Counting the levels of NaHe¹²⁺ under −50/9 at R = 1.2

An electron in ℝ³ has H = −½Δ − 11/r_A − 2/r_B in atomic units, with A and B fixed 1.2 apart. How many states, not counting spin, lie below E = −50/9?

Intervals for energies are rounded outwards (lower ends down, upper ends up). The percentage comes from the printed numbers.

The united atom, of charge 13, has n < 39/10 there, or 1 + 4 + 9 = 14 states. The classical phase space holds 18.1. None of this is a proof.

With ξ = (r_A+r_B)/1.2, η = (r_B−r_A)/1.2 and axial angular momentum ±m, 2r_Ar_B(H + 50/9) splits into
X = −∂(ξ²−1)∂ + m²/(ξ²−1) + 4(ξ²−1) − 15.6ξ and Y = −∂(1−η²)∂ + m²/(1−η²) + 4(1−η²) − 10.8η.
Its positive prefactor keeps the number of negative directions, so each pair of eigenvalues with αᵢ + βⱼ < 0 is one level under −50/9, whose united-atom name has l = j+m and n = i+l+1. On Laguerre and Legendre series X and Y are diagonal plus squares. Dropping all squares gives αᵢ ≥ 4(2i+m+1) − m²/4 − 26.91 and βⱼ ≥ l(l+1) − 10.8. Keeping the squares among the first N and L coefficients raises these floors, and setting the other coefficients to zero gives ceilings. That brackets the number of levels at each m:
N | L | m=0 | m=1 | m=2 | m≥3 | states | time
0 | 0 | 0–19 | 0–12 | 0–6 | 0–4 | 0–63 | 1 ms
2 | 3 | 5–14 | 3–7 | 1–2 | 0 | 13–32 | 7 ms
3 | 5 | 7–9 | 3–4 | 1 | 0 | 15–19 | 8 ms
4 | 7 | 7 | 3 | 1 | 0 | 15 | 10 ms

Here are the eigenvalues, each certified to a unit in its last place, and the last β with which each α has a negative sum. All of them grow with m, so the first empty m ends the list.
m = 0: α = −16.22, −10.21, −1.07, 10.69, …; β = −5.40, 4.24, 10.34, 15.21, 22.71, …. −16.22 pairs up to 15.21 (1sσ to 4fσ); −10.21 pairs up to 4.24 (2sσ, 3pσ); −1.07 pairs up to −5.40 (3sσ).
m = 1: α = −14.94, −6.63, 4.05, …; β = 0.30, 8.68, 15.11, …. −14.94 pairs up to 8.68 (2pπ, 3dπ); −6.63 pairs up to 0.30 (3pπ).
m = 2: α = −13.2, −3.1, …; β = 6.5, 14.6, …. −13.2 pairs up to 6.5 (3dδ).
m = 3: α = −11.1, …; β = 13.8, …. No sum is negative.
That makes exactly 7 + 2×(3 + 1) = 15 states.

Compared with the united atom, 4fσ has sunk below −50/9. As 15 > 14, merging the nuclei, which does bound the ground state from below, fails for excited ones. The last level in is 4fσ, in [−6.162, −6.161], and the first out is 4dσ, in [−5.502, −5.501]. Phase space was 21% too high.

At R = 2.4, X's last terms become 16(ξ²−1) − 31.2ξ, and Y's 16(1−η²) − 21.6η.
m = 0: α = −26.8, −14.1, 2.8, 22.9, …; β = −12.1, 5.5, 19.0, 24.7, 30.7, …. −26.8 pairs up to 24.7 (1sσ to 4fσ); −14.1 pairs up to 5.5 (2sσ, 3pσ); 2.8 pairs up to −12.1 (3sσ).
m = 1: α = −21.8, −6.6, 12.0, …; β = −2.4, 13.5, 24.4, …. −21.8 pairs up to 13.5 (2pπ, 3dπ); −6.6 pairs up to −2.4 (3pπ).
m = 2: α = −16.4, 0.8, …; β = 7.6, 21.7, …. −16.4 pairs up to 7.6 (3dδ).
m = 3: α = −10.7, …; β = 18.0, …. No sum is negative.
That makes exactly 7 + 2×(3 + 1) = 15 states.

At R = 4.8, X's last terms become 64(ξ²−1) − 62.4ξ, and Y's 64(1−η²) − 43.2η.
m = 0: α = −49.6, −21.2, 11.3, 47.5, …; β = −25.6, 7.9, 37.3, 54.8, …. −49.6 pairs up to 37.3 (1sσ to 3dσ); −21.2 pairs up to 7.9 (2sσ, 3pσ); 11.3 pairs up to −25.6 (3sσ).
m = 1: α = −36.6, −5.9, 28.5, …; β = −7.9, 23.7, 50.7, …. −36.6 pairs up to 23.7 (2pπ, 3dπ); −5.9 pairs up to −7.9 (3pπ).
m = 2: α = −23.3, 9.4, …; β = 10.0, 39.5, …. −23.3 pairs up to 10.0 (3dδ).
m = 3: α = −10.0, …; β = 27.9, …. No sum is negative.
That makes exactly 6 + 2×(3 + 1) = 14 states. From R = 1.2, the list loses 4fσ.